Classical Heisenberg spins on the pyrochlore lattice, with J₁, J₂, J₃′ and J₄

The infinite pyrochlore lattice has sites (0,0,0), (1,1,0), (1,0,1), (0,1,1), repeated with periods (2,2,0), (2,0,2) and (0,2,2), with metric R² = x² + y² + z². Each site has a classical unit vector S in three dimensions, and H = Σ J Sᵢ·Sⱼ, counting each pair once, with couplings labelled by symmetry class.

class | R² | example | pairs per site
1 | 2 | (0,0,0) to (1,1,0) | 3
2 | 6 | (0,0,0) to (2,−1,1) | 6
3′ | 8 | (0,0,0) to (2,2,0), a site at its midpoint | 3
4 | 10 | (0,0,0) to (−3,1,0) | 6

Bound the ground-state energy per site, E₀, for (J₁, J₂, J₃′, J₄) = (8, 3, 2, −3), (10, −1, 2, 1), (−10, 7, 5, 1) and (10, −4, 4, −1).

Decimal bounds are rounded outwards (lower ones down, upper ones up). The field that saturates the spins is rounded up, and gaps come from the printed bounds.

The Luttinger–Tisza method relaxes |S| = 1 on every site to ⟨|S|²⟩ = 1 on average. The energy is then a quadratic form in Fourier modes, so E₀ ≥ min λ(k), where λ is the lowest eigenvalue of Λ = ½ Σ J e^(ik·r), summed over the separations r from one sublattice to another. Here k·r = ux + vy + wz, and the sublattices are those of (0,0,0), (0,1,1), (1,0,1) and (1,1,0). The nonzero upper entries are
Λ₁₁ = J₃′(cos(2u+2v) + cos(2u+2w) + cos(2v+2w))
Λ₁₂ = J₁ cos(v+w) + J₂(cos(2u+v−w) + cos(2u−v+w)) + J₄(cos(3v−w) + cos(v−3w))
Λ₁₃ = J₁ cos(u+w) + J₂(cos(u+2v−w) + cos(u−2v−w)) + J₄(cos(3u−w) + cos(u−3w))
Λ₁₄ = J₁ cos(u+v) + J₂(cos(u−v+2w) + cos(u−v−2w)) + J₄(cos(3u−v) + cos(u−3v))
Λ₂₂ = J₃′(cos(2u−2w) + cos(2u−2v) + cos(2v+2w))
Λ₂₃ = J₁ cos(u−v) + J₂(cos(u+v+2w) + cos(u+v−2w)) + J₄(cos(3u+v) + cos(u+3v))
Λ₂₄ = J₁ cos(u−w) + J₂(cos(u+2v+w) + cos(u−2v+w)) + J₄(cos(3u+w) + cos(u+3w))
Λ₃₃ = J₃′(cos(2u+2w) + cos(2u−2v) + cos(2v−2w))
Λ₃₄ = J₁ cos(v−w) + J₂(cos(2u+v+w) + cos(2u−v−w)) + J₄(cos(3v+w) + cos(v+3w))
Λ₄₄ = J₃′(cos(2u+2v) + cos(2u−2w) + cos(2v−2w))

Symmetric points of the zone, with some exact eigenvalues, are:
k₁ = (0°, 0°, 0°): 3J₃′ − J₁ − 2J₂ − 2J₄ (×3), 3J₁ + 6J₂ + 3J₃′ + 6J₄
k₂ = (90°, 0°, 0°): 2J₂ − J₁ − J₃′ − 2J₄ (×2), J₁ − 2J₂ − J₃′ + 2J₄ (×2)
k₃ = (90°, 45°, 0°): J₁ − 2J₂ − J₃′ (×2), 2J₂ − J₁ − J₃′ (×2)
k₄ = (45°, 45°, 45°): −3J₃′, 2J₁ + J₃′ − 4J₄, J₃′ + 2J₄ − J₁ (×2)

For (8, 3, 2, −3), in terms of each class's mean C = ⟨Sᵢ·Sⱼ⟩, the energy per site is E = 24C₁ + 18C₂ + 6C₃′ − 18C₄ ≥ −66. A squared sum of the spins a, b, c, … of a cluster is never negative, and averaging it over the cluster's symmetry images constrains these means. Brackets give the classes of its pairs. Elaborate squares can do better than simple ones, but are listed only where they match the best bound from λ.
On the tetrahedron a (0,0,0), b (−3,1,0), c (−3,0,1), d (0,1,1) [ad, bc in class 1; ab, ac, bd, cd in 4], ⟨|a − b − c + d|²⟩ = 4 + 4C₁ − 8C₄, so L₁ = 1 + C₁ − 2C₄ ≥ 0.
On the tetrahedron a (−1,−1,0), b (0,0,0), c (1,0,1), d (0,1,1) [ab, bc, bd, cd in 1; ac, ad in 2], ⟨|a + b + c + d|²⟩ = 4 + 8C₁ + 4C₂, so L₂ = 1 + 2C₁ + C₂ ≥ 0.
On the octahedron a (2,1,−1), b (1,2,−1), c (0,0,0), d (2,2,0), e (1,0,1), f (0,1,1) [ab, ad, bd, ce, cf, ef in 1; ac, ae, bc, bf, de, df in 2; af, be, cd in 3′], ⟨|a + b + c + d + e + f|²⟩ = 6 + 12C₁ + 12C₂ + 6C₃′, so L₃ = 1 + 2C₁ + 2C₂ + C₃′ ≥ 0.
On the tetrahedron a (0,0,0), b (2,2,0), c (1,0,1), d (−1,2,1) [ac in 1; ad, bc in 2; ab, cd in 3′; bd in 4], ⟨|a − b − c + d|²⟩ = 4 − 2C₁ + 4C₂ − 4C₃′ − 2C₄, so L₄ = 2 − C₁ + 2C₂ − 2C₃′ − C₄ ≥ 0. So E + 354/19 = (162/19)L₁ + (6/19)L₂ + (150/19)L₃ + (18/19)L₄ ≥ 0.
In floating point, λ = −2, −6, −4, −12 at the symmetric points. The least found is −18.0177, at k = (58.8°, 0°, 0°). A grid of N steps along each reciprocal period misses at most B(2π/N)²/8, where B sums bounds on Λ's second derivatives in those phases. With B = 75, the grids N = 8, 64, 8192 (refined only where needed, in interval arithmetic) have the least λ = −17.0622, −18.0170, −18.0177, and so prove E₀ ≥ −22.9, −18.108, −18.0178, in 2 s.
Coplanar spins at azimuth k·r + φ on the site at r (one φ for each sublattice), with k = (58.8°, 0°, 0°), φ = (0°, 0°, 180°, 180°), all at polar angle 90° (as whenever none is given), have C = (−0.012018, −0.499783, 0.024469, 0.493333) and E ≤ −18.0177. So −18.0178 ≤ E₀ ≤ −18.0177. Relative to the size of the upper bound, the gaps were 266% (bonds), 3.4% (squares) and 0.00056% (Luttinger–Tisza, all from the grid and rounding). The lower bound used only ⟨|S|²⟩ = 1, so it holds for every mode. The uniform mode has eigenvalue 30, so at magnetization M, E ≥ −18.0178 + 48.0178M², and a field h ≥ 96.04, which adds −hM, saturates the spins.

For (10, −1, 2, 1), E = 30C₁ − 6C₂ + 6C₃′ + 6C₄ ≥ −48.
On the regular tetrahedron a (0,0,0), b (1,1,0), c (1,0,1), d (0,1,1) [all pairs in class 1], ⟨|a + b + c + d|²⟩ = 4 + 12C₁, so L₅ = 1 + 3C₁ ≥ 0.
On the tetrahedron a (3,−1,0), b (2,2,0), c (1,0,1), d (4,1,1) [ac, ad, bc, bd in 2; ab, cd in 4], ⟨|a + b − c − d|²⟩ = 4 − 8C₂ + 4C₄, so L₆ = 1 − 2C₂ + C₄ ≥ 0.
On a (2,1,−1), b (0,0,0), c (1,1,0), d (2,2,0), e (0,1,1) [ac, ad, bc, be, cd, ce in 1; ab, de in 2; ae, bd in 3′], L₇ = ⟨|a + b + c + d + e|²⟩ = 5 + 12C₁ + 4C₂ + 4C₃′ ≥ 0. So E + 35/2 = 4L₅ + 6L₆ + (3/2)L₇ ≥ 0.
Here λ = −4, −16, −14, −6 at the symmetric points. The least found is −16, at k₂. With B = 99/2, the grids N = 8, 64, 8192 each have the least λ = −16, and so prove E₀ ≥ −19.9, −16.060, −16.0001, in 3 s.
Coplanar spins with k = (90°, 0°, 0°), φ = (0°, 180°, 180°, 0°) have C = (−1/3, 1/3, −1/3, −1/3) and E = −16. So −16.0001 ≤ E₀ ≤ −16. The gaps were 200% (bonds), 9.4% (squares) and 0.00063% (Luttinger–Tisza, all from the grid and rounding).

For (−10, 7, 5, 1), E = −30C₁ + 42C₂ + 15C₃′ + 6C₄ ≥ −93.
On the sites of L₇, ⟨|a + b − 2c + d + e|²⟩ = 8 − 12C₁ + 4C₂ + 4C₃′, so L₈ = 2 − 3C₁ + C₂ + C₃′ ≥ 0.
On a (2,1,−1), b (0,0,0), c (1,1,0), d (2,2,0), e (1,0,1) [ac, ad, bc, be, cd, ce in 1; ab, ae, de in 2; bd in 3′], ⟨|a + b − 2c + d + e|²⟩ = 8 − 12C₁ + 6C₂ + 2C₃′, so L₉ = 4 − 6C₁ + 3C₂ + C₃′ ≥ 0.
On a (2,1,−1), b (0,0,0), c (1,1,0), d (2,2,0), e (1,0,1), f (0,1,1) [ac, ad, bc, be, bf, cd, ce, cf, ef in 1; ab, ae, de, df in 2; af, bd in 3′], ⟨|a + b − c + d + e + f|²⟩ = 6 − 2C₁ + 8C₂ + 4C₃′, so L₁₀ = 3 − C₁ + 4C₂ + 2C₃′ ≥ 0.
On the sites of L₆, ⟨|a + b + c + d|²⟩ = 4 + 8C₂ + 4C₄, so L₁₁ = 1 + 2C₂ + C₄ ≥ 0. So E + 591/16 = (45/16)L₈ + (45/16)L₉ + (75/16)L₁₀ + 6L₁₁ ≥ 0.
Here λ = 9, −27, −29, −19 at the symmetric points. The least found is −29.0263, at k = (87.8°, 46.6°, 0°). With B = 207/2, the grids N = 8, 64, 8192 have the least λ = −29, −29.0235, −29.0263, and so prove E₀ ≥ −37.0, −29.15, −29.0264, in 9 s.
Coplanar spins with k = (180°, 90°, −45°), φ = (0°, −45°, −135°, 90°) have C = (1/3, −1/3, −1/3, 0) and E = −29. So −29.0264 ≤ E₀ ≤ −29. The gaps were 221% (bonds), 27% (squares) and 0.091% (Luttinger–Tisza).

For (10, −4, 4, −1), E = 30C₁ − 24C₂ + 12C₃′ − 6C₄ ≥ −72.
On a (2,1,−1), b (0,0,0), c (1,1,0), d (3,2,1), e (0,2,2) [ac, bc in 1; ab, ad, cd, ce in 2; be in 3′; de in 4; ae, bd in a further class 5, with R² = 14], L₁₂ = ⟨|b + d + e − a − c|²⟩ = 5 − 8C₂ + 2C₃′ + 2C₄ ≥ 0.
On a (3,0,−1), b (0,0,0), c (1,1,0), d (2,2,0) [bc, cd in 1; ac, ad in 2; bd in 3′; ab in 4], ⟨|b + c + d − a|²⟩ = 4 + 4C₁ − 4C₂ + 2C₃′ − 2C₄, so L₁₃ = 2 + 2C₁ − 2C₂ + C₃′ − C₄ ≥ 0. So E + 27 = 3L₅ + (3/8)L₇ + (9/8)L₁₂ + (33/4)L₁₃ ≥ 0.
Here λ = 12, −20, −22, −12 at the symmetric points. The least found is −24.0292, at k = (63.8°, 63.8°, 0°). With B = 81, the grids N = 8, 64, 8192 have the least λ = −23.8267, −24.0199, −24.02918, and so prove E₀ ≥ −30.1, −24.118, −24.0292, in 4 s. The eigenvector there would need |S|² = (1.76, 0.24, 0.24, 1.76) on the sublattices.
Coplanar spins with k = (0°, 90°, −45°), φ = (0°, −135°, 135°, 90°) have C = (−1/3, 1/3, −1/3, 0) and E = −22. So −24.0292 ≤ E₀ ≤ −22. The gaps were 227% (bonds), 23% (squares) and 9.2% (Luttinger–Tisza).